BC¹⁰⁺ at a bond length of 0.15: finding a lower bound with a short, complete proof

An electron moves around two fixed nuclei on the z axis: A, of charge 6, at z = −0.075, and B, of charge 5, at z = 0.075. Its distances are a from A and b from B. E is the ground-state energy. In atomic units, without the constant Coulomb energy between A and B,
  H = −∇²/2 + V, with V = −6/a − 5/b.
A large variational calculation gives a computed E, which guides the searches but is not used in the proofs. The task is to prove a lower bound without a basis set, and to find an upper bound.

The configurations are |a − b| ≤ 0.15 ≤ a + b. Let c = (a² + b² − 0.0225)/(2ab), the cosine of the angle between the directions to A and B. The lowest state is unique and has no nodes, so it is a function of a and b. With Δ = ∇²,
  |∇a|² = 1, |∇b|² = 1, ∇a·∇b = c, Δa = 2/a, Δb = 2/b.

The local energy of φ = exp(−S) is
  W = Hφ/φ = V + ΔS/2 − |∇S|²/2.
For any state ψ of this form, integration by parts gives ⟨ψ|H − W|ψ⟩ = ∫|∇ψ − ψ∇φ/φ|²/2 ≥ 0, so E ≥ inf W (Barta's inequality). Here S must be finite inside the region. It may have cusps, but no kink across a surface, which would add a delta function to W. To be checked by hand, the proof must be short, so allow at most 25 terms in the numerator of W minus a constant, as one fraction in a and b. Limits are for ε → 0⁺. Proved bounds are rounded outwards, the window comes from the printed bounds, and its percentage is rounded up.

A beam search adds simple terms to S one at a time, within that limit, with constants sized from the variational calculation. At each step it keeps up to three forms of S, judged by their gap to the computed E and the length of the numerator, and in all it tries about 70. The steps below retrace the start of the winning form, and show in hindsight that all but the last fall short of the final bound. Each new term is compared with others that are picked afterwards, from those that do clearly worse, or from the best few of those that are too long for the search.

Start with S = αa + βb, for which
  W = (α − 6)/a + (β − 5)/b − α²/2 − β²/2 − αβc.
A search over simple configurations finds a few that bound inf W from above.
  At a = 0.15 + ε, b = ε (at B), εW tends to C₁ = β − 5, which must not be negative.
  At a = 0.1, b = 0.25 (on the axis, on the side of A), W is W₁ = −α²/2 − αβ − β²/2 + 10α + 4β − 80.
So inf W ≤ W₁ + 6C₁ = −α²/2 − αβ − β²/2 + 10α + 10β − 110 = −60 − (α + β − 10)²/2. Whatever the coefficients, that is at most −60.

Some candidates for a term γf, with all the coefficients optimized (computed):
  f | terms in the numerator | best γ | inf W
  a/(a + b) | 25 | no gain (meaning under about 1% of what is left to gain)
  (a − b)²/(0.02 + (a − b)²) | 66 | −0.18 | −53.5
  a² | 10 | no gain
  a/(0.2 + b) | 21 | −0.66 | −57.0
  (a − b)² | 15 | −4.0 | −48.1
The winning form has f = (a − b)², for which Δf = 12 − 4a/b − 4b/a − 4c, so that S = αa + βb + γ(a − b)².
The winning form has one more term, ln(0.2 + a), which raises inf W to about −47.50 (computed). But no short proof is found beyond this step, so stop here.
This step's optimum has α ≈ 5.13, β ≈ 4.01 and γ ≈ −4.05. To leave room to round the coefficients, aim for E ≥ −48.2. No short proof of that is found, so settle for E ≥ −48.6.

Round the coefficients to fractions one at a time, optimizing the rest again. Repeat with larger denominators, and keep the shortest proof found. With S = 5a + 4b − 4(a − b)²,
  ∂S/∂a = 5 − 8(a − b)
  ∂S/∂b = 4 + 8(a − b)
  ΔS = 10/a + 8/b − 48 + 16a/b + 16b/a + 16c
Multiply W + 48.6 by D = 200ab, which is positive, one part at a time:
  D(V + 48.6) = −1000a − 1200b + 9720ab
  DΔS/2 = −18 + 800a + 1000b + 2400a² − 4800ab + 2400b²
  D|∇S|²/2 = 100ab(5 − 8a + 8b)² + (1 + 2a − 2b)(5 − 8a + 8b)(−9 + 400a² + 400b²) + 1600ab(1 + 2a − 2b)²
    = −45 − 18a + 18b + 2144a² + 3812ab + 2144b² + 800a³ − 2400a²b + 2400ab² − 800b³ − 6400a⁴ + 25600a³b − 38400a²b² + 25600ab³ − 6400b⁴
  N = D(W + 48.6) = 27 − 182a − 218b + 256a² + 1108ab + 256b² − 800a³ + 2400a²b − 2400ab² + 800b³ + 6400a⁴ − 25600a³b + 38400a²b² − 25600ab³ + 6400b⁴
Put a = 3v/20 + w and b = 3/20 − 3v/20 + w, with 0 ≤ v ≤ 1 and w ≥ 0. Then
  N = 6 − 23.31v − 157w + 96.75v² + 1620w² − 125.28v³ + 51.84v⁴
Rounding each coefficient down gives N ≥ 0.1Q, where
  Q = 60 − 234v − 1570w + 967v² + 16200w² − 1260v³ + 518v⁴
    Its terms come closest to cancelling near v = 1, w = 0.049, so try simple squares, including some that are small there, and choose among them by linear programming:
    = 41(1 − 5v)²(1 − v)²/2 + 79(1 − 20w)²/2 + 18v²(1 − v) + 12v(1 − v²) + 10w + 6v² + 400w² + 11v⁴/2
In the final forms, every term is a product of squares and of factors that are nonnegative in the allowed ranges, so W ≥ −48.6 everywhere, and E ≥ −48.6.

For an upper bound, try ψ = P exp(−S), with S = α(a + b) and P a polynomial. With the parameters optimized (computed), a constant polynomial gives −46.49.
For one more term in it, 13 candidates are tried. The best, and a few of those that do clearly worse, would give:
  ab: −46.51
  b: −46.60
  a⁴: −46.49
Keep b.

Take S = 5(a + b) and P = 1 + b. By the variational principle E ≤ ⟨WP² + |∇P|²/2⟩/⟨P²⟩, where ⟨X⟩ is the mean of X with weight exp(−2S). Here
  W = V + ΔS/2 − |∇S|²/2 = −1/a − 25 − 25c
  P² = 1 + 2b + b²
  |∇P|²/2 = 1/2
Put a = 0.075(λ + μ) and b = 0.075(λ − μ). The volume element is proportional to λ² − μ², with μ from −1 to 1 and λ from 1 to ∞. Every integrand is then a polynomial times exp(−kλ), and the integrals Aₙ of λⁿ exp(−kλ) obey Aₙ = A₀ + nAₙ₋₁/k. This gives ⟨1/a⟩ = 100/13, ⟨b/a⟩ = 16/13, ⟨b²/a⟩ = 123/520, ⟨b⟩ = 93/520, ⟨c⟩ = 7/13, ⟨b²⟩ ≈ 0.04021, ⟨bc⟩ = 63/520 and ⟨b²c⟩ ≈ 0.03133.
With the exact means, ⟨P²⟩ ≈ 1.3979 and ⟨WP² + |∇P|²/2⟩ ≈ −65.140, which proves E ≤ −46.59.

Together, −48.6 ≤ E ≤ −46.59, a window of 2.01. The continuum starts at 0, so the state is bound, and the window is at most 4.4% of its binding energy.